Which occupied and virtual blocks of T1 and T2 matter: the valence electrons of the As⁻ ion

The As⁻ ion. We keep 6 electrons in 7 localized RHF/def2-SVP orbitals, and freeze the other 28. Filled in the mean field: 1 = s(As), 2 = px(As), 3 = py(As). Empty: 4 = pz(As), 5 = outer dxz(As), 6 = outer dyz(As), 7 = outer dxy(As). Outer orbitals lie beyond the valence shells.

H = Σ h_pq E_pq + ½ Σ (pq|rs)(E_pq E_rs − δ_qr E_ps), where E_pq = a_p†a_q + b_p†b_q, and a and b annihilate up and down electrons. Our bounds are for this finite model, defined by these rounded integrals, with h_pq = h_qp, (pq|rs) = (qp|rs) = (rs|pq) and all others zero. All energies are in millihartree.
h11 = −2188, h22 = −1673, h33 = −1673, h44 = −1718, h55 = −1192, h66 = −1192, h77 = −1191
(11|11) = 431, (11|22) = 375, (11|33) = 375, (11|44) = 389, (11|55) = 404, (11|66) = 404, (11|77) = 404, (22|22) = 368, (22|33) = 325, (22|44) = 334, (22|55) = 373, (22|66) = 339, (22|77) = 372, (33|33) = 368, (33|44) = 334, (33|55) = 339, (33|66) = 373, (33|77) = 372, (44|44) = 389, (44|55) = 384, (44|66) = 384, (44|77) = 349, (55|55) = 419, (55|66) = 378, (55|77) = 378, (66|66) = 419, (66|77) = 378, (77|77) = 418
(12|12) = 80, (13|13) = 80, (14|14) = 84, (15|15) = 40, (16|16) = 40, (17|17) = 40, (23|23) = 21, (24|24) = 22, (25|25) = 63, (26|26) = 9, (27|27) = 63, (34|34) = 22, (35|35) = 9, (36|36) = 63, (37|37) = 63, (45|45) = 65, (46|46) = 65, (47|47) = 10, (56|56) = 20, (57|57) = 20, (67|67) = 20
(12|37) = −62, (12|45) = −63, (13|27) = −62, (13|46) = −63, (14|25) = −63, (14|36) = −63, (15|24) = −29, (15|67) = −23, (16|34) = −29, (16|57) = −23, (17|23) = −28, (17|56) = −23, (23|56) = 17, (24|67) = 17, (25|36) = 44, (26|35) = 9, (26|47) = 9, (27|46) = 45, (34|57) = 17, (35|47) = 9, (37|45) = 45

We want the energy E of the lowest singlet to within 0.5, using only some blocks of the three-index conditions. A block takes each factor from one class of the mean field's orbitals: occupied (o), {1,2,3}; virtual (v), {4,5,6,7}. The variational 2-RDM (two-electron reduced density matrix) lower bound, or bootstrap, is a semidefinite program. Its unknowns are the one- and two-body moments (expectation values), and it minimizes ⟨H⟩ under conditions that the true state meets. The moments that it finds, the minimizer, need not be those of any state. They can be taken real, and averaged over spin rotations and the changes of orbitals' signs that leave H unchanged. We start with the sum rules ⟨N⟩ = 6, ⟨E_pq N⟩ = 6⟨E_pq⟩ and ⟨S²⟩ = 0, and with ⟨O†O⟩ ≥ 0 for every O that removes two electrons (the P condition), adds two (Q) or moves one (G). At each step we try further conditions, shortlist them, and from that list keep the cheapest that meets the target, or else the cheapest that gains at least two thirds as much as the best. A new block can be a matrix of its own, or share one with other blocks, which adds the entries between them. If it joins the last matrix that we kept, we count only the rise in cost.

For orbital 1, say, α1 = a1†a1, β1 = b1†b1, α1′ = 1 − α1, n1 = E11, m1 = 2 − n1, S1 is its spin, and d1 projects on double occupation. A configuration lists the number of electrons in each orbital. The upper bound comes from a trial state, here the lowest singlet eigenvector, at −6024.74. Its main configurations, with their weights rounded down, are 2220000 72.6%, 2202000 12.0%, 2022000 12.0%, 1121100 1.1%, 1211010 1.1%, 2110110 0.16%. Numbers are computed in floating point unless they are called proved. Proved bounds are rounded outwards. Unproved energies and gains can be off by 1 in their last digit, as we round them so that they add up. Working uses the printed numbers, an expectation value given without working uses the unrounded moments, and a 0 may be a small number rounded.

Step 1. P, Q and G give −6046.22, which leaves a gap of 21.48. We show a few of the moments, rounded, in units of 10⁻³. We mostly pick ones that differ a lot from the trial state's, or that a test below depends on.
moment | meaning | trial state | minimizer
d7 | outer dxy(As) doubly occupied | 4 | 11
n4 | electrons in pz(As) | 510 | 824
S1·S7 | spin correlation of s(As) and outer dxy(As) | 0 | 4
S2·S4 | spin correlation of px(As) and pz(As) | 3 | −139
S3·S4 | spin correlation of py(As) and pz(As) | 3 | −139
E21E73 | electrons from s(As) to px(As) and from py(As) to outer dxy(As) | −2 | 50
E31E72 | electrons from s(As) to py(As) and from px(As) to outer dxy(As) | −2 | 50
Against the trial state, the minimizer changes the terms of H that move no electrons by +13.4. Among the others, it saves most on moving two electrons from s(As) and px(As) to py(As) and outer dxy(As) (−7.4), then two electrons from s(As) and py(As) to px(As) and outer dxy(As) (−7.4), then two electrons from px(As) and pz(As) to outer dyz(As) and outer dxy(As) (−6.9).

To find the numbered tests, we scan thousands of simple three-index inequalities at the minimizer, and pick a few that it breaks, favouring short ones with a large estimated gain.

Erdahl's T2 condition is ⟨O†O + OO†⟩ ≥ 0 for any sum O of products of a creator followed by two annihilators. The three-body terms cancel.
(1) This tests the amplitude for moving two electrons from s(As) and px(As) to py(As) and outer dxy(As) with the T2 operators u = b7†b1a7, v = a2†a3a7 and w = a3†a2a7, writing (u,v) for ⟨u†v + vu†⟩.
(u,u) = ⟨β1α7β7′ + β1′α7′β7⟩ = ⟨½ n7 − d7 − ⅔ S1·S7⟩ = ½(23) − 11 − ⅔(4) ≈ −2.2, which is already impossible
(v,v) = ⟨α2′α3α7 + α2α3′α7′⟩ = ⟨½ m3 − ¼ m2m3 + ¼ m2n7 − ¼ m3n7 − ⅓ S2·S3 − ⅓ S2·S7 + ⅓ S3·S7⟩ = ½(427) − ¼(69) + ¼(41) − ¼(41) − ⅓(−12) − ⅓(−4) + ⅓(−4) ≈ 200
(w,w) = ⟨α2α3′α7 + α2′α3α7′⟩ = ⟨½ m2 − ¼ m2m3 − ¼ m2n7 + ¼ m3n7 − ⅓ S2·S3 + ⅓ S2·S7 − ⅓ S3·S7⟩ = ½(427) − ¼(69) − ¼(41) + ¼(41) − ⅓(−12) + ⅓(−4) − ⅓(−4) ≈ 200
(u,v) = ⟨a3†b7†b1a2⟩ = ⟨⅙ E31E72 + ⅓ E71E32⟩ = ⅙(50) + ⅓(22) ≈ 15.7
(u,w) = ⟨a2†b7†b1a3⟩ = ⟨⅙ E21E73 + ⅓ E71E23⟩ = ⅙(50) + ⅓(22) ≈ 15.7
(v,w) = 0
For O = 17u − v − w, (O,O) = 289(−2.2) + 200 + 200 − 34(15.7) − 34(15.7) + 2(0) ≈ −1303, which is impossible. The trial state gives 273.

(2) This tests the spins and occupations of s(As) and outer dxy(As) with the T2 operators u = E71a7 and v = n7a1.
(u,u) = ⟨n7 − d7 − 2 S1·S7⟩ = 23 − 11 − 2(4) = 4
(v,v) = ⟨n7 + 2 d7⟩ = 23 + 2(11) = 45
(u,v) = ⟨−½ n7 − d7⟩ = −½(23) − 11 = −22.5
For O = 2u + v, (O,O) = 4(4) + 45 + 4(−22.5) = −29, which is impossible. The trial state gives 2.1.

T1 is like T2, but for products of three annihilators.
A condition's cost is its number of Lagrange multipliers: one for an equation or inequality, and r(r + 1)/2 for each spin block with r rows, which makes 3724 for P, Q and G. Its least eigenvalue is that of its matrix at the current minimizer, in the moments' units, with a row for each distinct product of operators. Its gain is the rise in the bound when we add it and solve again.
condition | cost | least eigenvalue | gain
T1 on ooo | 37 | 496 | 0.00
T1 on oov | 744 | −3.0 | 1.11
T1 on ovv | 1347 | −6.7 | 2.86
T1 on vvv | 220 | 385 | 0.00
T2 on o†oo | 423 | 1.6 | 0.00
T2 on o†ov | 3294 | −3.0 | 0.69
T2 on o†vv | 1347 | 386 | 0.00
T2 on v†oo | 744 | 399 | 0.00
T2 on v†ov | 5832 | −6.6 | 4.27
T2 on v†vv | 2380 | −6.5 | 2.39
We keep T1 on ovv, and the gap falls to 18.62.

Step 2.
moment | meaning | trial state | minimizer
n4 | electrons in pz(As) | 510 | 827
m3n7 | holes in py(As) times electrons in outer dxy(As) | 11 | 43
n5n7 | electrons in outer dxz(As) times electrons in outer dxy(As) | 0 | 20
S2·S4 | spin correlation of px(As) and pz(As) | 3 | −67
E31E72 | electrons from s(As) to py(As) and from px(As) to outer dxy(As) | −2 | 43

(3) This tests the spins and occupations of py(As), outer dxz(As) and outer dxy(As) with the T2 operators u = E53a7, v = E57a3 and w = E75a3.
(u,u) = ⟨n7 + ½ m3n5 − ½ m3n7 − ½ n5n7 − 2 S3·S5⟩ = 24 + ½(12) − ½(43) − ½(20) − 2(3) = −7.5, which is already impossible
(v,v) = ⟨n7 + ½ m3n5 − ½ m3n7 − ½ n5n7 − 2 S5·S7⟩ = 24 + ½(12) − ½(43) − ½(20) − 2(1) = −3.5, which is already impossible
(w,w) = ⟨n5 − ½ m3n5 + ½ m3n7 − ½ n5n7 − 2 S5·S7⟩ = 19 − ½(12) + ½(43) − ½(20) − 2(1) = 22.5
(u,v) = ⟨−½ n7 − ¼ m3n5 + ¼ m3n7 + ¼ n5n7 + S3·S5 − S3·S7 + S5·S7⟩ = −½(24) − ¼(12) + ¼(43) + ¼(20) + 3 − (−4) + 1 = 8.75
(u,w) = ⟨−½ E75²⟩ = −½(9) = −4.5
(v,w) = ⟨E75²⟩ = 9
For O = 2u − 2v + w, (O,O) = 4(−7.5) + 4(−3.5) + 22.5 − 8(8.75) + 4(−4.5) − 4(9) = −145.5, which is impossible. The trial state gives 58.

(4) This tests the amplitude for moving a pair from outer dxz(As) to outer dxy(As) with the T2 operators u = a5†a3a7, v = b7†a3b5 and w = b3†b5a7.
(u,u) = ⟨α3α5′α7 + α3′α5α7′⟩ = ⟨½ n7 + ¼ m3n5 − ¼ m3n7 − ¼ n5n7 − ⅓ S3·S5 + ⅓ S3·S7 − ⅓ S5·S7⟩ = ½(24) + ¼(12) − ¼(43) − ¼(20) − ⅓(3) + ⅓(−4) − ⅓(1) ≈ −3.4, which is already impossible
(v,v) = ⟨α3β5β7′ + α3′β5′β7⟩ = ⟨½ n5 − ¼ m3n5 + ¼ m3n7 − ¼ n5n7 − ⅓ S3·S5 + ⅓ S3·S7 − ⅓ S5·S7⟩ = ½(19) − ¼(12) + ¼(43) − ¼(20) − ⅓(3) + ⅓(−4) − ⅓(1) ≈ 9.6
(w,w) = ⟨β3′β5α7 + β3β5′α7′⟩ = ⟨1 − ½ m3 − ½ n5 − ½ n7 + ¼ m3n5 + ¼ m3n7 + ¼ n5n7 − ⅓ S3·S5 + ⅓ S3·S7 − ⅓ S5·S7⟩ = 1000 − ½(426) − ½(19) − ½(24) + ¼(12) + ¼(43) + ¼(20) − ⅓(3) + ⅓(−4) − ⅓(1) ≈ 782
(u,v) = ⟨a7†b7†b5a5⟩ = ⟨½ E75²⟩ = ½(9) = 4.5
(u,w) = ⟨a5†b5†b3a3⟩ = ⟨½ E53²⟩ = ½(19) = 9.5
(v,w) = ⟨a7†b7†b3a3⟩ = ⟨½ E73²⟩ = ½(−121) = −60.5
For O = 20u − 9v − w, (O,O) = 400(−3.4) + 81(9.6) + 782 − 360(4.5) − 40(9.5) + 18(−60.5) ≈ −2889, which is impossible. The trial state gives 1185.

From here on we list a block on its own only if its least eigenvalue is negative, and among the six lowest for single blocks. We try only a few shared matrices: up to five that add a block to the last matrix that we kept and, from step 3, up to two that pair new blocks of the other type, T1 or T2. Where there are more to choose from, we compare their least eigenvalues, and favour low ones. We solve with 12 conditions, and list 7.
condition | cost | least eigenvalue | gain
T1 on oov | 744 | −3.4 | 1.28
T2 on o†ov | 3294 | −1.3 | 0.37
T2 on v†ov | 5832 | −6.6 | 3.17
T2 on v†vv | 2380 | −4.1 | 0.98
T1 on ovv and ooo in one matrix | 439 | −1.9 | 0.36
T1 on ovv and oov in one matrix | 2688 | −3.4 | 2.16
T1 on ovv and vvv in one matrix | 1252 | −0.55 | 0.22
We keep T1 on ovv and oov in one matrix, and the gap falls to 16.46.

Step 3. The unit is now 10⁻⁴.
moment | meaning | trial state | minimizer
d7 | outer dxy(As) doubly occupied | 40 | 91
n4 | electrons in pz(As) | 5096 | 8368
m3n7 | holes in py(As) times electrons in outer dxy(As) | 107 | 347
S2·S4 | spin correlation of px(As) and pz(As) | 27 | −980
E31E72 | electrons from s(As) to py(As) and from px(As) to outer dxy(As) | −16 | 419

(5) This tests the amplitude for moving a pair from outer dxz(As) to outer dxy(As) with the T2 operators u = a5†a3a7 and v = b7†a3b5.
(u,u) = ⟨α3α5′α7 + α3′α5α7′⟩ = ⟨½ n7 + ¼ m3n5 − ¼ m3n7 − ¼ n5n7 − ⅓ S3·S5 + ⅓ S3·S7 − ⅓ S5·S7⟩ = ½(194) + ¼(122) − ¼(347) − ¼(126) − ⅓(26) + ⅓(−30) − ⅓(7) = −11.75, which is already impossible
(v,v) = ⟨α3β5β7′ + α3′β5′β7⟩ = ⟨½ n5 − ¼ m3n5 + ¼ m3n7 − ¼ n5n7 − ⅓ S3·S5 + ⅓ S3·S7 − ⅓ S5·S7⟩ = ½(212) − ¼(122) + ¼(347) − ¼(126) − ⅓(26) + ⅓(−30) − ⅓(7) ≈ 110
(u,v) = ⟨a7†b7†b5a5⟩ = ⟨½ E75²⟩ = ½(98) = 49
For O = 3u − v, (O,O) = 9(−11.75) + 110 − 6(49) ≈ −290, which is impossible. The trial state gives 231.

(6) This tests the spins and occupations of s(As) and outer dxy(As) with the T2 operators u = E71a7, v = n7a1 and w = E32a7.
(u,u) = ⟨n7 − d7 − 2 S1·S7⟩ = 194 − 91 − 2(34) = 35
(v,v) = ⟨n7 + 2 d7⟩ = 194 + 2(91) = 376
(w,w) = ⟨m2 − ½ m2m3 − ½ m2n7 + ½ m3n7 − 2 S2·S3⟩ = 4316 − ½(517) − ½(347) + ½(347) − 2(−99) = 4255.5
(u,v) = ⟨−½ n7 − d7⟩ = −½(194) − 91 = −188
(u,w) = ⟨E71E23⟩ = 148
(v,w) = ⟨−½ E71E23⟩ = −½(148) = −74
For O = 20u + 10v − w, (O,O) = 400(35) + 100(376) + 4255.5 + 400(−188) − 40(148) − 20(−74) = −23784.5, which is impossible. The trial state gives 3398.

We solve with 12 conditions, and list 7.
condition | cost | least eigenvalue | gain
T2 on o†ov | 3294 | −16 | 0.27
T2 on v†ov | 5832 | −50 | 1.52
T2 on v†vv | 2380 | −24 | 0.19
T1 on ovv, oov and ooo in one matrix | 739 | −37 | 0.42
T1 on ovv, oov and vvv in one matrix | 2020 | −45 | 3.15
T2 on o†vv and v†ov in one matrix | 12651 | −61 | 3.86
T2 on o†ov and v†ov in one matrix | 17766 | −57 | 3.18
We keep T1 on ovv, oov and vvv in one matrix, and the gap falls to 13.31.

Step 4.
moment | meaning | trial state | minimizer
d7 | outer dxy(As) doubly occupied | 40 | 79
n4 | electrons in pz(As) | 5096 | 8675
S2·S4 | spin correlation of px(As) and pz(As) | 27 | −552
E21E73 | electrons from s(As) to px(As) and from py(As) to outer dxy(As) | −16 | 460
E31E72 | electrons from s(As) to py(As) and from px(As) to outer dxy(As) | −16 | 460
Against the trial state, the minimizer changes the terms of H that move no electrons by +11.2. Among the others, it saves most on moving two electrons from s(As) and px(As) to py(As) and outer dxy(As) (−6.4), then two electrons from s(As) and py(As) to px(As) and outer dxy(As) (−6.4), then a pair from px(As) to py(As) (−3.7).

(7) This tests the amplitude for moving two electrons from s(As) and px(As) to py(As) and outer dxy(As) with the T2 operators u = b7†a1a7, v = b2†a3a7 and w = b3†a2a7.
(u,u) = ⟨α1α7β7′ + α1′α7′β7⟩ = ⟨½ n7 − d7 + ⅔ S1·S7⟩ = 25
(v,v) = ⟨β2′α3α7 + β2α3′α7′⟩ = ⟨½ m3 − ¼ m2m3 + ¼ m2n7 − ¼ m3n7 + ⅓ S2·S3 + ⅓ S2·S7 + ⅓ S3·S7⟩ = 2091
(w,w) = ⟨α2β3′α7 + α2′β3α7′⟩ = ⟨½ m2 − ¼ m2m3 − ¼ m2n7 + ¼ m3n7 + ⅓ S2·S3 + ⅓ S2·S7 + ⅓ S3·S7⟩ = 2091
(u,v) = ⟨−a3†b7†b2a1⟩ = ⟨−⅓ E31E72 − ⅙ E71E32⟩ = −175
(u,w) = ⟨−a2†b7†b3a1⟩ = ⟨−⅓ E21E73 − ⅙ E71E23⟩ = −175
(v,w) = ⟨−a3†b3†b2a2⟩ = ⟨−½ E32²⟩ = −331
For O = 11u + v + w, (O,O) = 121(25) + 2091 + 2091 + 22(−175) + 22(−175) + 2(−331) = −1155, which is impossible. The trial state gives 405.

We solve with 10 conditions, and list 5.
condition | cost | least eigenvalue | gain
T2 on o†ov | 3294 | −4.1 | 0.06
T2 on v†ov | 5832 | −16 | 0.39
T1 on ovv, oov, vvv and ooo in one matrix | 903 | −19 | 0.30
T2 on o†ov and v†ov in one matrix | 17766 | −28 | 1.41
T2 on o†vv and v†ov in one matrix | 12651 | −24 | 1.81
We keep T2 on o†vv and v†ov in one matrix, and the gap falls to 11.50.

Step 5.
moment | meaning | trial state | minimizer
n4 | electrons in pz(As) | 5096 | 9360
S2·S4 | spin correlation of px(As) and pz(As) | 27 | −819
S3·S4 | spin correlation of py(As) and pz(As) | 27 | −819
E21E73 | electrons from s(As) to px(As) and from py(As) to outer dxy(As) | −16 | 529
E31E72 | electrons from s(As) to py(As) and from px(As) to outer dxy(As) | −16 | 529

We solve with 9 conditions, and list 4.
condition | cost | least eigenvalue | gain
T2 on o†vv, v†ov and o†oo in one matrix | 4905 | −23 | 0.84
T2 on o†vv, v†ov and o†ov in one matrix | 16038 | −18 | 1.14
T2 on o†vv, v†ov and v†oo in one matrix | 6720 | −0.65 | 0.02
T2 on o†vv, v†ov and v†vv in one matrix | 13180 | −15 | 0.91
We keep T2 on o†vv, v†ov and o†oo in one matrix, and the gap falls to 10.66.

Step 6.
moment | meaning | trial state | minimizer
n4 | electrons in pz(As) | 5096 | 9661
m2n4 | holes in px(As) times electrons in pz(As) | 5012 | 9420
m3n4 | holes in py(As) times electrons in pz(As) | 5012 | 9420
E21E73 | electrons from s(As) to px(As) and from py(As) to outer dxy(As) | −16 | 501
E31E72 | electrons from s(As) to py(As) and from px(As) to outer dxy(As) | −16 | 501

We solve with 7 conditions, and list 4.
condition | cost | least eigenvalue | gain
T2 on v†vv | 2380 | −4.0 | 0.02
T2 on o†vv, v†ov, o†oo and o†ov in one matrix | 18306 | −22 | 3.46
T2 on o†vv, v†ov, o†oo and v†oo in one matrix | 7800 | −0.94 | 0.06
T2 on o†vv, v†ov, o†oo and v†vv in one matrix | 15124 | −16 | 1.09
We keep T2 on o†vv, v†ov, o†oo and o†ov in one matrix, and the gap falls to 7.20.

Step 7.
moment | meaning | trial state | minimizer
n4 | electrons in pz(As) | 5096 | 8781
m2n4 | holes in px(As) times electrons in pz(As) | 5012 | 8619
m3n4 | holes in py(As) times electrons in pz(As) | 5012 | 8619
E21E73 | electrons from s(As) to px(As) and from py(As) to outer dxy(As) | −16 | 380
E31E72 | electrons from s(As) to py(As) and from px(As) to outer dxy(As) | −16 | 380
Against the trial state, the minimizer changes the terms of H that move no electrons by +11.7. Among the others, it saves most on moving two electrons from s(As) and px(As) to py(As) and outer dxy(As) (−5.7), then two electrons from s(As) and py(As) to px(As) and outer dxy(As) (−5.7), then a pair from px(As) to py(As) (−5.2).

We solve with 5 conditions, and list 3.
condition | cost | least eigenvalue | gain
T2 on v†vv | 2380 | −3.4 | 0.02
T2 on o†vv, v†ov, o†oo, o†ov and v†oo in one matrix | 10824 | −5.2 | 0.15
T2 on o†vv, v†ov, o†oo, o†ov and v†vv in one matrix | 20596 | −21 | 2.80
We keep T2 on o†vv, v†ov, o†oo, o†ov and v†vv in one matrix, and the gap falls to 4.40.

We stop here, at our limit of seven steps.

T2′ extends T2 by letting each of its two squares add its own single annihilators, on any of the same orbitals, to O.
These seven additions cost 62513, and fall short of the target. Leaving out each matrix in turn would lose 0.05 and 8.91. For comparison, P, Q and G would leave 13.01 with all of T1 at a cost of 6958, or 0.63 with all of T2′ at a cost of 74781.

For the conditions that we kept, the Lagrange multipliers write H as a constant plus terms with nonnegative expectation values (a sum-of-squares certificate, too long to print). Rounding them and the trial state, checking in exact arithmetic and rounding the result outwards proves −6029.14 ≤ E ≤ −6024.73.
Evaluating the certificate in the trial state shows where the remaining gap is, rounded so as to add up: 0.27 in P, 0.04 in Q, 0.68 in G, 0.10 in T1 on ovv, oov and vvv in one matrix and 3.31 in T2 on o†vv, v†ov, o†oo, o†ov and v†vv in one matrix.